Choosing moments to bound the energy of a 12-site piece of the triangular lattice in the extended Hubbard model

The sites, with one orbital each, lie on a triangular grid:

                 1
   2       3   4
 5   6   7       8   9
      10  11      12

The 15 nearest-neighbour bonds are 3–4, 5–6–7, 8–9, 10–11, 1–4, 2–5, 2–6, 3–7, 4–8, 6–10, 7–10, 7–11, 8–12 and 9–12. The Hamiltonian is H = −t Σ hᵢⱼ + U Σ nᵢ↑nᵢ↓ + V Σ (nᵢ − 1)(nⱼ − 1), where hᵢⱼ = Σσ (c†ᵢσ cⱼσ + h.c.) hops along a bond. Here t = 1, U = 6 and V = 3 on the bonds, so energies are in units of t.

E₀ is the lowest energy of this finite lattice model with 12 electrons. Which of 12 families of constraints raise a lower bound on it most?

Bounds are rounded outwards (lower ones down, upper ones up), and in the table of candidates, shares between 1.5% and 2% are rounded down. Unless stated otherwise, gaps and percentages come from the printed numbers.

The one-electron levels are −2.941, −2.277, −1.618, −1.269, −0.192, 0.512, 0.618, 1 (twice), 1.269, 1.784 and 2.113, so 12 free electrons close a shell below a gap of 0.106, at a total of −15.57. With the interaction, the best determinant found, with Sᶻ = 1, gives E₀ ≤ −6.769, and a Lanczos vector of spin 1 over 853,776 determinants gives E₀ ≤ −8.060. Their difference, 1.291, serves as the correlation energy.

A ground state makes the matrix ⟨A†B⟩ positive semidefinite for A, B in any list of operators, and has ⟨A†(Σnᵢ − 12)⟩ = 0, so the least ⟨H⟩ under these conditions is a lower bound. The first list has 1, cᵢσ, nᵢ, nᵢ↑nᵢ↓, cᵢ↑cᵢ↓, the spins Sᵢ and their adjoints. Averaging over spin rotations and the four permutations of the sites that preserve H leaves 347 unknown moments, and the bound is −15.732. No state has the optimal moments found. They make site 4 empty, single and double with probabilities p₀ = 0.531, p₁ = 0.000 and p₂ = 0.469, for which Cauchy–Schwarz limits √(⟨h₁₄⟩² + ⟨h₃₄⟩² + ⟨h₄₈⟩²) to √(8p₁)(√p₀ + √p₂) = 0.00, yet they have √(1.332² + 0.971² + 1.015²) = 1.94.

At site 4 the equations of motion are
  [c₄↑, H] = −c₁↑ − c₃↑ − c₈↑ + 6n₄↓c₄↑ + φc₄↑,
  [n₄↓c₄↑, H] = 6n₄↓c₄↑ + φn₄↓c₄↑ − (n₄↓c₁↑ − S⁻₄c₁↓ + c†₁↓c₄↑c₄↓) − (n₄↓c₃↑ − S⁻₄c₃↓ + c†₃↓c₄↑c₄↓) − (n₄↓c₈↑ − S⁻₄c₈↓ + c†₈↓c₄↑c₄↓),
where φ = 3(n₁ − 1) + 3(n₃ − 1) + 3(n₈ − 1) is the potential of the other sites.
They suggest some of these 12 candidates, each taken together with adjoints, spin-rotated images and i ↔ j:
- Hubbard operators: nᵢ↓cᵢ↑ on the 12 sites
- bond hops: c†ᵢσ cⱼσ′ on the 15 bonds
- bond pairs: cᵢσ cⱼσ′ on the 15 bonds
- spin-dressed electrons: Sᶻᵢcⱼ↑ + S⁻ᵢcⱼ↓ on the 15 bonds
- charge-dressed electrons: nᵢcⱼ↑ on the 15 bonds
- pair-dressed holes: c†ⱼ↓cᵢ↑cᵢ↓ on the 15 bonds
- exchange operators: Sᵢ·Sⱼ on the 15 bonds
- spin twists: Sᵢ×Sⱼ on the 15 bonds
- distant charge dressings: nᵢcₖ↑ on the 14 pairs i, k two bonds apart
- distant pairs: cᵢσ cₖσ′ on the 14 pairs i, k two bonds apart
- two-site density matrices: ρ ⪰ 0 on the 15 bonds
- three-site density matrices: ρ ⪰ 0 on the 19 connected triples

Each round tries every candidate left. The table gives the share of the remaining gap that it closes, and the best is kept. A row ends when its family is kept. Nothing tried in round 6 reaches 2%, so we stop there. Figures for sets whose bounds aren't printed use unrounded values.

candidate | round 1 | round 2 | round 3 | round 4 | round 5 | round 6
Hubbard operators | 18% | 1% | 0.1% | 0.1% | 0.1% | 0.2%
bond hops | 76%
bond pairs | 18% | 16% | 3% | 3% | 3%
spin-dressed electrons | 1% | 3% | 5% | 3% | 1.7% | 1.5%
charge-dressed electrons | 45% | 4% | 0.4% | 0.2% | 0.3% | 0.2%
pair-dressed holes | 11% | 5% | 0.2% | 0.2% | 0.3% | 0.1%
exchange operators | 0% | 1% | 7% | 4%
spin twists | 0% | 0.2% | 8%
distant charge dressings | 17% | 4% | 0% | 0% | 0% | 0%
distant pairs | 0% | 0.1% | <0.1% | 0% | 0% | 1%
two-site density matrices | 24% | 10% | 0% | 0% | 0% | 0%
three-site density matrices | 58% | 41%

round | added | moments | largest block | seconds for the kept set | E₀ ≥ | gap/correlation energy
1 | bond hops | 929 | 44 | 0.5 | −9.904 | 143%
2 | three-site density matrices | 1863 | 44 | 3.4 | −9.140 | 84%
3 | spin twists | 1974 | 45 | 4.5 | −9.055 | 77%
4 | exchange operators | 2295 | 57 | 7.5 | −9.017 | 74%
5 | bond pairs | 2460 | 57 | 6.7 | −8.992 | 72%

The spin twists work together with the three-site density matrices: they raise the bound by 0.004 in round 2, but by 0.085 in round 3. Once the bond hops are in, the gain from three-site density matrices falls from 4.468 to 0.764. Leaving one family out of the final set multiplies its gap by 3.1 (bond hops), 1.64 (three-site density matrices), 1.05 (spin twists), 1.03 (exchange operators) and 1.03 (bond pairs).

Here are some uncertified moments of the optima found, beside the symmetry-averaged trial state's. Some spin correlations are left out.

moment | round 1 | round 2 | round 5 | trial state
⟨n₁⟩ | 1.040 | 1.077 | 1.087 | 1.103
⟨n₂⟩ | 0.984 | 0.964 | 0.960 | 0.911
⟨n₃⟩ | 1.060 | 1.149 | 1.154 | 1.153
⟨n₄⟩ | 1.014 | 0.921 | 0.924 | 0.922
⟨n₆⟩ | 0.994 | 1.076 | 1.066 | 1.093
⟨n₇⟩ | 0.963 | 0.883 | 0.891 | 0.946
⟨n₈⟩ | 0.964 | 1.056 | 1.050 | 1.131
⟨n₁↑n₁↓⟩ | 0.126 | 0.137 | 0.149 | 0.154
⟨n₂↑n₂↓⟩ | 0.104 | 0.109 | 0.110 | 0.090
⟨n₃↑n₃↓⟩ | 0.264 | 0.257 | 0.275 | 0.233
⟨n₄↑n₄↓⟩ | 0.285 | 0.163 | 0.169 | 0.130
⟨n₆↑n₆↓⟩ | 0.236 | 0.248 | 0.235 | 0.193
⟨n₇↑n₇↓⟩ | 0.249 | 0.159 | 0.170 | 0.141
⟨n₈↑n₈↓⟩ | 0.193 | 0.189 | 0.192 | 0.186
⟨h₁₄⟩ | 1.111 | 1.090 | 1.101 | 1.219
⟨h₂₅⟩ | 1.057 | 1.113 | 1.140 | 1.514
⟨h₂₆⟩ | 0.800 | 0.729 | 0.723 | 0.528
⟨h₃₄⟩ | 0.926 | 0.936 | 0.924 | 0.640
⟨h₃₇⟩ | 1.120 | 1.216 | 1.238 | 1.394
⟨h₄₈⟩ | 0.860 | 0.962 | 0.943 | 0.882
⟨h₆₇⟩ | 0.703 | 0.733 | 0.718 | 0.542
⟨S₁·S₄⟩ | – | −0.309 | −0.281 | −0.346
⟨S₂·S₅⟩ | – | −0.282 | −0.301 | −0.479
⟨S₂·S₆⟩ | – | −0.092 | −0.082 | −0.009
⟨S₃·S₄⟩ | – | −0.201 | −0.158 | −0.111
⟨S₃·S₇⟩ | – | −0.300 | −0.282 | −0.391
⟨S₄·S₈⟩ | – | −0.247 | −0.207 | −0.228

With the multipliers checked in interval arithmetic, the families kept give −8.992 ≤ E₀ ≤ −8.060. For other values of V, here is the bracket with the first list and Hubbard operators, and the share of it that one more family closes.

V | 0 | 0.75 | 1.5 | 6
E₀ ≤ | −5.078 | −5.605 | −6.238 | −28.114
E₀ ≥ | −7.287 | −8.336 | −9.684 | −33.766
bond hops | 33% | 48% | 60% | 73%
bond pairs | 14% | 15% | 12% | 30%
spin-dressed electrons | 70% | 54% | 38% | 7%
charge-dressed electrons | 21% | 37% | 48% | 75%
pair-dressed holes | 13% | 13% | 10% | 18%
exchange operators | 0% | 0% | 0% | 0%
spin twists | 0% | 0% | 0% | 0%
distant charge dressings | 1% | 15% | 29% | 57%
distant pairs | 0% | 0% | 0% | 0%
two-site density matrices | 17% | 19% | 18% | 16%
three-site density matrices | 58% | 59% | 58% | 76%